A Delsarte–Yudin test of a cyclic code of length 21 and dimension 10 over GF(2) as a ground state of exp(−r²) on S²⁰

N = 1024 classical particles lie on the unit sphere in ℝ²¹, and r is the chord between two. The energy E sums exp(−r²) over all 523776 pairs, and E₀ is its minimum. The candidate is the sequences of length 21 over GF(2) that obey the linear recurrence with characteristic polynomial z¹⁰ + z⁹ + z⁷ + z⁶ + z + 1, with each symbol replaced by ±1 and the whole vector normalized.

Bounds are rounded outwards (lower ones down, upper ones up). Unlike other decimals, differences from a bound (also as percentages) use its printed value.

Words that differ in w places have the inner product 1 − (2/21)w. The code is linear, and listing it gives each word's partners as 21 at w = 4, 147 at w = 8, 343 at w = 9, 343 at w = 12, 147 at w = 13, 21 at w = 17, 1 at w = 21.

With t = x·y = 1 − r²/2, a pair has f(t) = exp(2t − 2). The zonal polynomials of S²⁰ are P₁ = t, P₂ = (21t² − 1)/20, P₃ = (23t³ − 3t)/20, P₄ = (575t⁴ − 138t² + 3)/440, P₅ = (135t⁵ − 50t³ + 3t)/88, P₆ = (1305t⁶ − 675t⁴ + 75t² − 1)/704, … Decimals are calculated from unrounded values, and then rounded.
t | partners n | f | P₂ | P₃ | P₄ | P₅
−1 | 1 | 0.0183156 | 1 | −1 | 1 | −1
−13/21 | 21 | 0.0392386 | 37/105 | −8333/46305 | 0.078543 | −0.025780
−5/21 | 147 | 0.0840629 | 1/105 | 187/9261 | −0.0067620 | −8095/4991679
−1/7 | 343 | 0.101701 | −1/35 | 31/1715 | 127/132055 | −611/184877
1/7 | 343 | 0.180092 | −1/35 | −31/1715 | 127/132055 | 611/184877
5/21 | 147 | 0.21788 | 1/105 | −187/9261 | −0.0067620 | 8095/4991679
13/21 | 21 | 0.466776 | 37/105 | 8333/46305 | 0.078543 | 0.025780
So E/N = ½ Σ n f = 75.843. The candidate's structure factors S_k = 1 + Σ n P_k are S₁ = 0, S₂ = 0, S₃ = 0, S₄ = 404480/101871, S₅ = 0, S₆ = 2.9279, so it's a 3-design. Any configuration's S_k are sums of squares, and for h = Σ c_k P_k,
2E/N = 1024c₀ − h(1) + Σ n (f − h) + Σ_(k≥1) c_k S_k.
A bound needs h ≤ f and c₁, c₂, … ≥ 0.

In an ideal 5-design, the 1023 partners would have Σt = −1, Σt² = 1003/21, Σt³ = −1, Σt⁴ = 863/161, Σt⁵ = −1. Gauss quadrature puts them at the roots of 8878t³ + 2415t² − 948t − 105, that is at −0.4507, −0.0956, 0.2743, with weights 81.95, 600.65, 340.4. Let h touch f nearby. The divided differences of f at −1/2, −1/2, 0, 0, 1/3, 1/3 are
order 0: 0.0497871, 0.0497871, 0.135335, 0.135335, 0.263597, 0.263597
order 1: 0.0995741, 0.171096, 0.270671, 0.384786, 0.527194
order 2: 0.143045, 0.199148, 0.342345, 0.427226
order 3: 0.112207, 0.171836, 0.254643
order 4: 0.0715544, 0.0993688
order 5: 0.0333773
Newton's products expand as
t + 1/2 = 1/2 + P₁
(t + 1/2)² = 25/84 + P₁ + (20/21) P₂
(t + 1/2)²t = 1/21 + (35/92) P₁ + (20/21) P₂ + (20/23) P₃
(t + 1/2)²t² = 5/276 + (3/23) P₁ + (7/15) P₂ + (20/23) P₃ + (88/115) P₄
(t + 1/2)²t²(t − 1/3) = 1/5796 + (7/460) P₁ + (23/315) P₂ + (155/621) P₃ + (176/345) P₄ + (88/135) P₅
So h = 0.148792 + 0.295147 P₁ + 0.278926 P₂ + 0.168124 P₃ + 0.0717819 P₄ + 0.021757 P₅. The slack f − h = (t + 1/2)²t²(t − 1/3)² f⁽⁶⁾(ξ)/720 is nonnegative, like every derivative of f. Hence E₀/N ≥ (1024c₀ − h(1))/2 ≈ (1024 × 0.148792 − 0.98453)/2, and
75.689 ≤ E₀/N ≤ 75.843.

These bounds differ by 0.154, which is 57% of the 0.268 saved over random positions. Of the slack, 1.3% comes from t = −1, 0.3% from t = −13/21, 0.6% from t = −5/21, 0.7% from t = −1/7, 0.4% from t = 1/7, 0.2% from t = 5/21, 3.6% from t = 13/21 and 92.9% from S₄.

Lower degrees give 69.0 (degree 1, contacts at −0.001), 72.8 (degree 2, contacts at −1, 0.046), 75.56 (degree 3, contacts at −0.226, 0.206) and 75.66 (degree 4, contacts at −1, −0.185, 0.235).